Closed-form bounds for a benzenoid C₃₃H₁₉ radical of eight rings in the Hubbard model

The molecule is C₃₃H₁₉, with the SMILES [CH]1C=CC=C2C1=CC=C1C3=CC=CC=C3C3=CC4=CC5=CC=CC6=CC=CC(=C65)C4=CC3=C21. Its 33 carbons, numbered in that order, have one π orbital each, and the 40 bonds are 1–2–…–29, 30–31–32–33, 1–6, 5–33, 9–33, 10–15, 16–32, 18–30, 20–29, 24–29 and 28–30. The Hamiltonian is H = −t Σ hᵢⱼ + U Σ nᵢ↑nᵢ↓, where hᵢⱼ = Σσ (c†ᵢσ cⱼσ + h.c.) hops along a bond. Here t = 1 and U = 3, so energies are in units of t.

We bracket E₀, the lowest energy of this finite lattice model with 33 π electrons, from the bond graph and its spectrum. Working figures are rounded, while bounds come from interval arithmetic.

Bounds are rounded outwards (lower ones down, upper ones up), and working figures to the nearest. Gaps and percentages come from the printed bounds.

The graph is bipartite, with the 17 atoms 1, 3, 5, 7, 9, 11, 13, 15, 17, 19, 21, 23, 25, 27, 29, 30 and 32 on one sublattice and 16 on the other, so by Lieb's theorem the ground state has spin 1/2. Its adjacency matrix A has one zero eigenvalue, and the others are ±x, where y = x² solves y¹⁶ − 40y¹⁵ + 719y¹⁴ − … + 7220 = 0. So x = 2.6155, 2.4695, 2.2034, 2.0315, 1.7637, 1.7108, 1.6210, 1.3897, 1.2622, 1.1671, 1.1426, 1, 0.9178, 0.8324, 0.6416 and 0.5241. Dropping the repulsion gives E₀ ≥ −2Σx ≥ −46.586.

At half filling the repulsion equals 1.5Σ(nᵢ − 1)². Give each atom all of its repulsion and half of each hop. Its d neighbours act as one orbital with hopping √d/2, so that star's lowest energy is 0.75 − √(0.5625 + d). With 19 of degree 2 and 14 of degree 3, E₀ ≥ −19×0.8508 − 14×1.1375 = −32.0902.

Langer and Mattis's bound splits H − 24.75 by spin, into two copies of Tσ + 0.75Σsᵢ(nᵢσ − ½), where Tσ is one spin's hopping and sᵢ = 2nᵢ,−σ − 1 = ±1 is conserved. With s the diagonal matrix of those signs, each is at least −½tr√(A² + 0.5625 − 0.75(As + sA)). Changing sign on one sublattice reverses only the last term, so by concavity it can be dropped:
E₀ ≥ 24.75 − tr√(A² + 0.5625) ≈ 24.75 − 2(2.7209 + 2.5809 + 2.3275 + 2.1655 + 1.9165 + 1.8680 + 1.7861 + 1.5792 + 1.4682 + 1.3873 + 1.3668 + 1.2500 + 1.1853 + 1.1204 + 0.9870 + 0.9150) − 0.75 = −29.2492, and the certified bound is E₀ ≥ −29.250.

Counting closed walks avoids the eigenvalues. From tr A² = 80, Jensen's inequality gives E₀ ≥ 24.75 − 33√(80/33 + 0.5625) ≥ −32.282. The graph has 40 bonds, 61 two-bond paths, 95 three-bond paths, 14 three-armed stars and eight 6-cycles, so tr A⁴ = 2×40 + 4×61 = 324 and tr A⁶ = 2×40 + 12×61 + 6×95 + 12×14 + 12×8 = 1646. The Gauss rule with these moments of y = x² has nodes at the roots of 2146y² − 14199y + 13352, 1.1351 and 5.4814, with weights 23.2119 and 9.7881. It can only overestimate √(y + 0.5625), whose fourth derivative is negative, so E₀ ≥ −29.557, which recovers 90% of the 3.032 that Jensen lost.

For upper bounds, let the two spins fill the negative levels of −A with opposite staggered potentials ±Δ. At Δ = 0.8, with ω = √(x² + Δ²), each eigenvalue ±x contributes −x²/ω to the hopping energy and Δ/ω to the total staggered moment.

x | eigenvalues | ω | x²/ω | Δ/ω
2.6155 | 2 | 2.7351 | 2.5011 | 0.2925
2.4695 | 2 | 2.5958 | 2.3493 | 0.3082
2.2034 | 2 | 2.3441 | 2.0711 | 0.3413
2.0315 | 2 | 2.1833 | 1.8903 | 0.3664
1.7637 | 2 | 1.9367 | 1.6062 | 0.4131
1.7108 | 2 | 1.8886 | 1.5497 | 0.4236
1.6210 | 2 | 1.8077 | 1.4536 | 0.4426
1.3897 | 2 | 1.6035 | 1.2044 | 0.4989
1.2622 | 2 | 1.4944 | 1.0661 | 0.5353
1.1671 | 2 | 1.4150 | 0.9626 | 0.5654
1.1426 | 2 | 1.3948 | 0.9360 | 0.5736
1.0000 | 2 | 1.2806 | 0.7809 | 0.6247
0.9178 | 2 | 1.2175 | 0.6919 | 0.6571
0.8324 | 2 | 1.1545 | 0.6002 | 0.6929
0.6416 | 2 | 1.0255 | 0.4014 | 0.7801
0.5241 | 2 | 0.9564 | 0.2872 | 0.8365
0.0000 | 1 | 0.8000 | 0.0000 | 1.0000

The hopping energy is −40.7040, and the moment per atom is m = 0.53650. Each atom's double occupancy is (1 − mᵢ²)/4, and uneven moments only lower the total, so this spin-density wave's repulsion is at most 24.75(1 − m²) ≈ 17.6262, and E₀ ≤ −23.077. A self-consistent unrestricted determinant reaches −23.139, with |n↑ − n↓| = 0.63 (19), 0.62 (17), 0.61 (31), 0.60 (21, 23, 25), 0.59 (1, 7, 8, 27), 0.58 (4, 11, 14), 0.57 (3, 22), 0.56 (2, 12, 13, 26), 0.49 (33), 0.48 (9, 16, 30), 0.47 (5, 10, 15, 28, 32) and 0.46 (6, 18, 20, 24, 29) on the atoms in brackets.

A product of singlets puts the six-electron ground state on the hexagons {1, 2, 3, 4, 5, 6}, {10, 11, 12, 13, 14, 15}, {16, 17, 18, 30, 31, 32} and {20, 21, 22, 23, 24, 29} (at most −4.4333 each) and the two-electron one on 7–8, 9–33, 25–26 and 27–28 (1.5 − √6.25 = −1.0000 each), and leaves one electron on atom 19. The other 12 bonds average to zero, so E₀ ≤ −21.733.

With the unrestricted determinant, −29.250 ≤ E₀ ≤ −23.139, a gap of 26% of that state's binding energy from separate atoms. Redoing the closed-form constructions at other U gives:

U | E₀ ≥ | ≤ spin-density wave | ≤ product of singlets | gap to the best of these
0.5 | −42.796 | −42.464 | −36.163 | 0.78%
1 | −39.414 | −38.343 | −32.650 | 2.8%
2 | −33.739 | −30.160 | −26.581 | 12%
4 | −25.660 | −18.308 | −17.988 | 40%
8 | −16.720 | −9.758 | −10.080 | 66%
16 | −9.450 | −4.968 | −5.226 | 81%